Band minimum with Rashba spin–orbit coupling, in a square lattice with plane group p4gm

A spin-½ particle in the infinite plane has H = p² + 0.6 p₁σy − 0.6 p₂σx + V, where p₁ and p₂ are the components of −i∇ along ∇x and across it (on the side of ∇y), and

V = −C₁
C₁ = sin 2x sin y − sin x sin 2y

Lengths are in units of a/2π and energies of (2πħ/a)²/2m, for a square of side a. Reciprocal vectors G = (h, j) have integer entries, and |G|² = h² + j². Bound its least energy E₁ over all Bloch vectors.

Bounds are rounded outwards (lower ones down, upper ones up), and squared distances are rounded up. Percentages come from the printed numbers.

Term by term V ≥ −(1×2) = −2, and subdividing the cell proves V ≥ v = −1.54. First bound E₀, the least energy of p² + V, whose eigenfunction is positive and so fully symmetric.

function | t = p² | mean square
f₁ = 1 | 0 | 1
f₂ = cos x cos y | 2 | 1/4
f₃ = cos 2x + cos 2y | 4 | 1
f₄ = sin 2x sin y − sin x sin 2y | 5 | 1/2
f₅ = cos 3x cos y + cos x cos 3y | 10 | 1/2
f₆ = cos 4x + cos 4y | 16 | 1
f₇ = cos 3x cos 3y | 18 | 1/4
f₈ = cos 4x cos 2y + cos 2x cos 4y | 20 | 1/2

C₁f₁ = f₄
Vf₁ = −f₄
C₁f₄ = (1/2) f₁ − (1/2) f₂ − (1/4) f₃ + (1/2) f₅ − (1/4) f₆ − (1/2) f₇ + (1/4) f₈
Vf₄ = −0.5 f₁ + 0.5 f₂ + 0.25 f₃ − 0.5 f₅ + 0.25 f₆ + 0.5 f₇ − 0.25 f₈

Orthogonal to f₁ and f₄, p² + V ≥ t + v ≥ 2 − 1.54 = 0.46. So E = −0.105 is a lower bound if the Schur complement of p² + V − E on f₁ and f₄ is nonnegative. Each other function lowers that by at most the product of its couplings over t + v − E, which leaves [[a, b], [b, c]], with
a = 0.105
c = 2.5525 − 0.0625/0.565 − 0.0625/2.565 − 0.125/8.565 − 0.0625/14.565 − 0.0625/16.565 − 0.03125/18.565 ≥ 2.3931
b = −0.5
As a > 0 and ac ≥ b², E₀ ≥ −0.105. From above, f₁ + u f₄ has energy (−u + 2.5 u²)/(1 + 0.5 u²), and u = 0.2 gives E₀ ≤ −0.098. More functions give −0.10065 ≤ E₀ ≤ −0.10064.

Without V the least energy is min [p² − 0.6 |p|] = −0.09, so E₁ ≥ −1.6300. Multiplying the minimizing spinor plane wave by that eigenfunction gives E₁ ≤ E₀ − 0.09 ≤ −0.1906. Completing squares, H = (p₁ + 0.3σy)² + (p₂ − 0.3σx)² − 0.18 + V. A gauge field, even a matrix one, can't bring the kinetic energy below that of the spinor's modulus, so this diamagnetic inequality gives E₁ ≥ E₀ − 0.18 ≥ −0.2807. Or give a share s of p² to the spin terms and the rest to V, and add the two parts' least energies. These rows include the best of s = 0.1, 0.2, …, 0.9:

s | spin part ≥ | lattice part ≥ | E₁ ≥
0.3 | −0.3000 | −0.1446 | −0.4446
0.5 | −0.1800 | −0.2035 | −0.3835
0.7 | −0.1286 | −0.3371 | −0.4657

V's symmetries, with the spin turned to match, and time reversal leave 1/8 of the zone, a triangle with corners Γ = (0, 0), X = (1/2, 0) and M = (1/2, 1/2). Keep 138 spinor waves, and use H ≥ p² − 0.6 |p| − 1.54 on the rest, with |p| ≥ |G| − max |k|, in a Schur complement at energy 0.5, to get a lower matrix. Cut the domain into cells, and let μ be the lower matrix's least eigenvalue at k, which is at most the lowest band there. For any point c, μ − |k − c|² is concave in k, so its least value at the corners bounds the whole cell. With rounded entries, eight triangles give E₁ ≥ −0.2088:

corners | μ there | c | squared distance to c | least difference
Γ, (1/4, 0), (1/8, 1/8) | −0.1089, −0.1923, −0.1801 | (0.21, 0.04) | 0.0457, 0.0032, 0.0145 | −0.1955
(1/8, 1/8), (1/4, 0), (1/4, 1/4) | −0.1801, −0.1923, −0.1919 | (0.25, 0.12) | 0.0157, 0.0144, 0.0169 | −0.2088
(1/4, 0), (3/8, 1/8), (1/4, 1/8) | −0.1923, −0.1861, −0.1942 | (0.28, 0.07) | 0.0058, 0.0121, 0.0040 | −0.1982
(1/4, 0), X, (3/8, 1/8) | −0.1923, −0.1571, −0.1861 | (0.3, 0.05) | 0.0050, 0.0425, 0.0113 | −0.1996
(1/4, 1/8), (3/8, 1/8), (1/4, 1/4) | −0.1942, −0.1861, −0.1919 | (0.28, 0.18) | 0.0040, 0.0121, 0.0058 | −0.1982
(1/4, 1/4), (3/8, 1/8), (1/2, 1/4) | −0.1919, −0.1861, −0.1312 | (0.3, 0.2) | 0.0050, 0.0113, 0.0425 | −0.1974
(1/4, 1/4), (1/2, 1/4), M | −0.1919, −0.1312, −0.0380 | (1/4, 1/4) | 0, 0.0625, 0.1250 | −0.1937
(3/8, 1/8), X, (1/2, 1/4) | −0.1861, −0.1571, −0.1312 | (0.38, 0.12) | 0.0001, 0.0288, 0.0313 | −0.1862

Ritz's value at (19/64, 1/32), found by the bisection below, gives E₁ ≤ −0.194670. The slack is the distance to the best upper bound, as a share of E₀ − E₁ ≈ 0.0940. Now bisect the worst cell repeatedly, each half keeping its parent's bound if that is better. Here the corner values and distances aren't rounded.

method | E₁ ≥ | slack | time
diamagnetic | −0.2807 | 92% | –
sharing, s = 0.5 | −0.3835 | 201% | –
one triangle | −0.2149 | 22% | 26 ms
eight triangles | −0.2077 | 14% | 0.3 s
30 triangles | −0.19544 | 0.82% | 1.4 s
120 triangles | −0.194699 | 0.031% | 4.4 s

So −0.194699 ≤ E₁ ≤ −0.194670. At Γ the band is at least −0.1089, so the minimum isn't there. The spin terms gain between 1.04 and 1.05 times what they do without V. At other couplings:

spin–orbit terms times | E₀ − E₁ | without V | a near-best k
0.5 | [0.0234, 0.0235] | 0.0225 | (0.15, 0.02)
1 | [0.0940, 0.0941] | 0.0900 | (0.30, 0.03)
1.5 | [0.2124, 0.2125] | 0.2025 | (0.45, 0)